Weighted cluster bounds for the extended Hubbard model on the dimerized chain at n = 1

Spin-½ electrons move on an infinite one-dimensional lattice with sites A and B in each cell. Each cell's bonds, with the far end's cell offset in brackets, are of two types:
  α (strong): A–B, with t = 1, V = 0.5
  β (weak): B–A(1), with t = 0.5, V = 0.25
Each site has two bonds.

  H = Σ_bonds [−t T_ij + V q_i q_j] + Σ_sites (U/2) q_i²,

with T_ij = Σ_σ (c†_iσ c_jσ + h.c.) and q_i = n_i − 1. Here U = 3. There is n = 1 electron per site, and e is the ground-state energy per site. How well do clusters of 2 to 8 sites bound e from below?

Bounds are rounded outwards (lower ones down, upper ones up), and levels are rounded down unless marked “about”. Unless stated otherwise, gaps and percentages come from the printed numbers.

Single bonds. Sharing each site's terms equally among its bonds writes H as a sum of two-site operators h.
  α, 1 per cell: h = −T_12 + 0.5 q_1 q_2 + 0.75(q_1² + q_2²). Its covalent and even ionic singlets form [[0, −2], [−2, 1]]. With N = 0 to 4 electrons the lowest levels are 2, −0.25, 0.5 − 0.5√17 ≥ −1.5616, −0.25 and 2.
  β, 1 per cell: h = −0.5 T_12 + 0.25 q_1 q_2 + 0.75(q_1² + q_2²). Its covalent and even ionic singlets form [[0, −1], [−1, 1.25]]. The levels are 1.75, 0.25, 0.625 − 0.125√89 ≥ −0.5543, 0.25 and 1.75.
The minima add, so e ≥ [−1.5616 − 0.5543]/2 ≥ −1.0580.

Upper bounds come from trial states. Uncorrelated sites, filled at random so as to minimize just the on-site terms, have energy 0. A Hartree–Fock state (local spins up to 0.30, hardly any net spin) gives e ≤ −0.46085. Matrix-product states of bond dimension 16 and 40 give e ≤ −0.59422 and −0.59426. A gap is the distance from a lower bound to −0.59426, relative to the energy 0.59426 gained over the uncorrelated sites.

Anderson's clusters. Averaging a ground state over the lattice's symmetries keeps its energy and gives equivalent terms equal means. All sites are equivalent. So if a cluster operator h has the same total coefficient, for each type of term, as one cell of H, then 2e = ⟨h⟩, which is at least the lowest level λ of h over all sectors of particle number and Sᶻ. Particle–hole symmetry makes a chemical potential unnecessary. A cluster's means refer to the lowest state of h, or to a mixture if there are several. The table gives the lower bound on e when each total is shared equally, and when the shares are optimized. Sites are named by position, so B1 is site B of cell 1.
row | sites | bonds | largest sector | equal weights | optimized | gap | seconds
(a) | A0 B0 A1 | 1α 1β | 9 | −0.75352 | −0.63782 | 7.3% | <0.1
(b) | A0 B0 A1 B1 | 2α 1β | 36 | −0.64292 | −0.62982 | 6.0% | <0.1
(c) | A0 B0 A1 B1 A2 | 2α 2β | 100 | −0.68186 | −0.60080 | 1.1% | 0.2
(d) | A0 B0 A1 B1 A2 B2 | 3α 2β | 400 | −0.61775 | −0.59990 | 0.95% | 0.3
(e) | A0 B0 A1 B1 A2 B2 A3 | 3α 3β | 1225 | −0.65466 | −0.59565 | 0.23% | 2
(f) | A0 B0 A1 B1 A2 B2 A3 B3 | 4α 3β | 4900 | −0.60967 | −0.59551 | 0.21% | 8
With equal weights (c) and (e) each lose to some smaller cluster. Optimized, (c) with 5 sites beats every equal-weight row.

Number the sites as listed, from 1. Row (a) has bonds α 12, β 23. Its optimized weights round to
  h = −T_12 − 0.5 T_23 + 0.79 q_1² + 2.23 q_2² − 0.02 q_3² + 0.5 q_1 q_2 + 0.25 q_2 q_3.
With 0, 1, 2, … electrons the lowest levels are about 3.75, 0.24, −1.275, −1.276, −1.275, 0.24, 3.75. The proved minimum gives e ≥ −1.27585/2 ≥ −0.63793. A separate certificate, not shown, has less rounded coefficients, and its own minimum over all particle numbers gives −0.63782.

Row (c) has bonds α 12 34, β 23 45. Its optimized weights round to
  h = −0.16 T_12 − 0.84 T_34 − 0.29 T_23 − 0.21 T_45 + 0.08 q_1² + 0.43 q_2² + 1.29 q_3² + 1.2 q_4² + 0.09 q_1 q_2 + 0.41 q_3 q_4 + 0.16 q_2 q_3 + 0.09 q_4 q_5.
The levels are about 3.75, 1.09, −0.45, −1.01, −1.200, −1.202, −1.200, −1.01, −0.45, 1.09, 3.75. The proved minimum gives e ≥ −1.20215/2 ≥ −0.60108. A separate certificate with less rounded coefficients gives −0.60080.

Row (d) has bonds α 12 34 56, β 23 45. Its optimized weights round to
  h = −0.16(T_12 + T_56)/2 − 0.84 T_34 − 0.5(T_23 + T_45)/2 + 0.02(q_1² + q_6²)/2 + 0.52(q_2² + q_5²)/2 + 2.46(q_3² + q_4²)/2 + 0.11(q_1 q_2 + q_5 q_6)/2 + 0.39 q_3 q_4 + 0.25(q_2 q_3 + q_4 q_5)/2.
The levels are about 3.75, 1.14, −0.39, −0.77, −1.07, −1.14, −1.200, −1.14, −1.07, −0.77, −0.39, 1.14, 3.75. The proved minimum gives e ≥ −1.19982/2 = −0.59991. A separate certificate with less rounded coefficients gives −0.59990.

Row (e) has bonds α 12 34 56, β 23 45 67. In its certificate, h is the sum over rows of the coefficient times the average of the operators.
operators | equal share | mean at equal shares (uncertified) | optimized coefficient, rounded
T_ij on α bonds, total −1:
  T_12 | 1/3 | 1.75 | −0.041
  T_34 | 1/3 | 1.73 | −0.504
  T_56 | 1/3 | 1.69 | −0.455
T_ij on β bonds, total −0.5:
  T_23 | 1/3 | 0.35 | −0.134
  T_45 | 1/3 | 0.36 | −0.256
  T_67 | 1/3 | 0.47 | −0.11
q_i², total 3:
  q_1² | 1/7 | 0.27 | 0
  q_2² | 1/7 | 0.28 | 0.087
  q_3² | 1/7 | 0.29 | 0.698
  q_4² | 1/7 | 0.29 | 0.829
  q_5² | 1/7 | 0.28 | 0.771
  q_6² | 1/7 | 0.29 | 0.616
  q_7² | 1/7 | 0.04 | −0.001
q_i q_j on α bonds, total 0.5:
  q_1 q_2 | 1/3 | −0.26 | −0.016
  q_3 q_4 | 1/3 | −0.26 | 0.267
  q_5 q_6 | 1/3 | −0.25 | 0.249
q_i q_j on β bonds, total 0.25:
  q_2 q_3 | 1/3 | −0.02 | 0.066
  q_4 q_5 | 1/3 | −0.02 | 0.139
  q_6 q_7 | 1/3 | −0.03 | 0.045
The levels are about 3.75, 1.98, 0.52, −0.39, −1.08, −1.162, −1.191, −1.191, −1.191, −1.162, −1.08, −0.39, 0.52, 1.98, 3.75. The proved minimum gives e ≥ −1.19134/2 = −0.59567. A separate certificate with less rounded coefficients gives −0.59565. Equal weights let ⟨q_6²⟩ exceed ⟨q_7²⟩ by 0.25, and the optimum brings both to about 0.25.

Reweighting (e) gains 0.05901, or 98% of its gap at equal weights. By the unrounded bounds of separate runs, reweighting only q_i² gives 76% of that gain, only T_ij gives 1% and only q_i q_j gives under 1%. Reweighting all but q_i² gives 4%, all but T_ij gives 92% and all but q_i q_j gives 99%.

Result: −0.59551 ≤ e ≤ −0.59426, a gap of 0.21%. The lower bound comes from row (f), by a separate certificate that is not shown. The best mean-field energy found, −0.46085, is too high by 0.13341 to 0.13466.